Glauber dynamics of the Ising model with mixed couplings in a field on the star lattice 3.12.12

Every site of the star lattice 3.12.12 (each site has 2 triangle bonds and 1 linking bond) has a spin + or −. A configuration's weight has a factor 1/3 per triangle bond with equal spins, 6/5 per linking bond with equal spins and 2 per +. At rate 1 each site is redrawn given the rest. Bound the generator's least nonzero decay rate Δ, for all large periodic systems whose sides are multiples of 6 cells.

All bounds and ranges are rounded outwards (lower limits down, upper ones up). The percentage width comes from the printed bounds.

Dobrushin's bound. A one-site difference between two coupled copies heals at rate 1. It spreads to a neighbour no faster than its influence, the total variation by which it changes that neighbour's law. So Δ ≥ 1 − Σ influence. Throughout, outside neighbours are treated as independent, even if shared or adjacent, which only adds cases. A site's law, as one neighbour (the partner) changes, with one row for each value of its odds:
other neighbours | odds +:− without the partner | P(+) if the partner is +, − | influence
triangle bond:
triangle +, linking + | 4:5 | 4/19, 12/17 | 160/323
triangle +, linking − | 5:9 | 5/32, 5/8 | 15/32
triangle −, linking + | 36:5 | 12/17, 108/113 | 480/1921
triangle −, linking − | 5:1 | 5/8, 15/16 | 5/16
linking bond:
triangle ++ | 2:9 | 4/19, 5/32 | 33/608
triangle +− | 2:1 | 12/17, 5/8 | 11/136
triangle −− | 18:1 | 108/113, 15/16 | 33/1808
Here 1 − (2·160/323 + 1·11/136) is about −0.072, so it fails.

Pairs. Minus the generator is a sum H of projectors hₓ = 1 − (conditional average over site x), which commute unless adjacent, so H² ≥ H + Σ{h,h′} over bonds. Also {h,h′} ≥ −c(h + h′), with c the two sites' maximal correlation given the rest. The largest distinct values:
bond | their odds without each other | joint weights | c²
triangle | 4:5, 4:5 | [[16,60], [60,25]] | 3200²/(76·85·76·85) = 25600/104329
linking | 2:1, 2:1 | [[12,5], [5,3]] | 11²/(17·8·17·8) = 121/18496
So the largest c on each bond equals the largest influence, and this gains nothing on Dobrushin.

The coefficient of h may depend on the other sites, which h leaves alone. An exact check shows {h,h′} + ah + a′h′ ≥ 0 with these a, listed by the site's odds without its partner, for partner +, −:
linking bond: 2:9 → 0.038, 0.113; 18:1 → 0.035, 0.023; 2:1 → 0.087, 0.07
triangle bond: 4:5 → 0.42, 0.55; 5:9 → 0.382, 0.506; 36:5 → 0.24, 0.421; 5:1 → 0.302, 0.427
Over its bonds, a site's a add up to 0.038 + 2·0.42 = 0.878 amid triangle ++, linking +; 0.113 + 2·0.382 = 0.877 amid triangle ++, linking −; 0.087 + 0.55 + 0.24 = 0.877 amid triangle +−, linking +; 0.07 + 0.506 + 0.302 = 0.878 amid triangle +−, linking −; 0.035 + 2·0.421 = 0.877 amid triangle −−, linking +; 0.023 + 2·0.427 = 0.877 amid triangle −−, linking −. The largest possible sum is 0.878, so Δ ≥ 0.122.

Clusters. A semidefinite program shares the products in H² among the bonds and the connected sets of k sites, so that each set's Σb{h,h′} + Σah is ≥ 0 for every boundary. Then Δ ≥ 1 − Σa, summed over the sets that contain a site.
k | shapes | boundary cases | Δ ≥ (each a constant) | Δ ≥ (each a depends on the neighbours) | unknowns in the latter | seconds
2 | 2 | 16 | fails (≈ −0.072) | 0.124 | 14 | 0.02
3 | 2 | 44 | 0.490 | 0.495 | 46 | 0.09
4 | 3 | 82 | 0.495 | 0.498 | 76 | 0.6
5 | 3 | 148 | 0.498 | 0.500 | 125 | 6
Without the positive products of non-neighbours, k = 5 gives 0.497.

Upper bound. Δ ≤ ⟨H²⟩/⟨H⟩ for any test function. Take Σεₓuₓ, with u = 1, −1 on +, − and ε having phases in multiples of π/3 whose differences have mean cosine −1/2 on triangle bonds and 1 on linking bonds (averaging over the pattern's symmetric images gives every such bond that mean). With dₓ = hₓuₓ, the ratio is 1 + 2Σ_bonds Re(ε*ε′)⟨dd′⟩/Σ_sites |ε|²⟨d²⟩. Each average lies between its extremes over all boundary conditions of a surrounding patch:
patch | ⟨d²⟩ | ⟨dd′⟩ triangle | ⟨dd′⟩ linking | Δ ≤
6 sites (0.01 s) | 0.708 to 0.746 | 0.275 to 0.307 | −0.0494 to −0.0479 | 0.568
10 sites (0.01 s) | 0.726 to 0.733 | 0.283 to 0.297 | −0.0494 to −0.0483 | 0.549
14 sites (0.02 s) | 0.728 to 0.731 | 0.289 to 0.292 | −0.0492 to −0.0486 | 0.539
20 sites (0.4 s) | 0.729 to 0.731 | 0.29 to 0.292 | −0.04902 to −0.04895 | 0.537
Per cell, the last is 1 + (−6·0.29 − 6·0.04895)/(6·0.731). So 0.500 ≤ Δ ≤ 0.537, a width of 6.9% of the upper bound.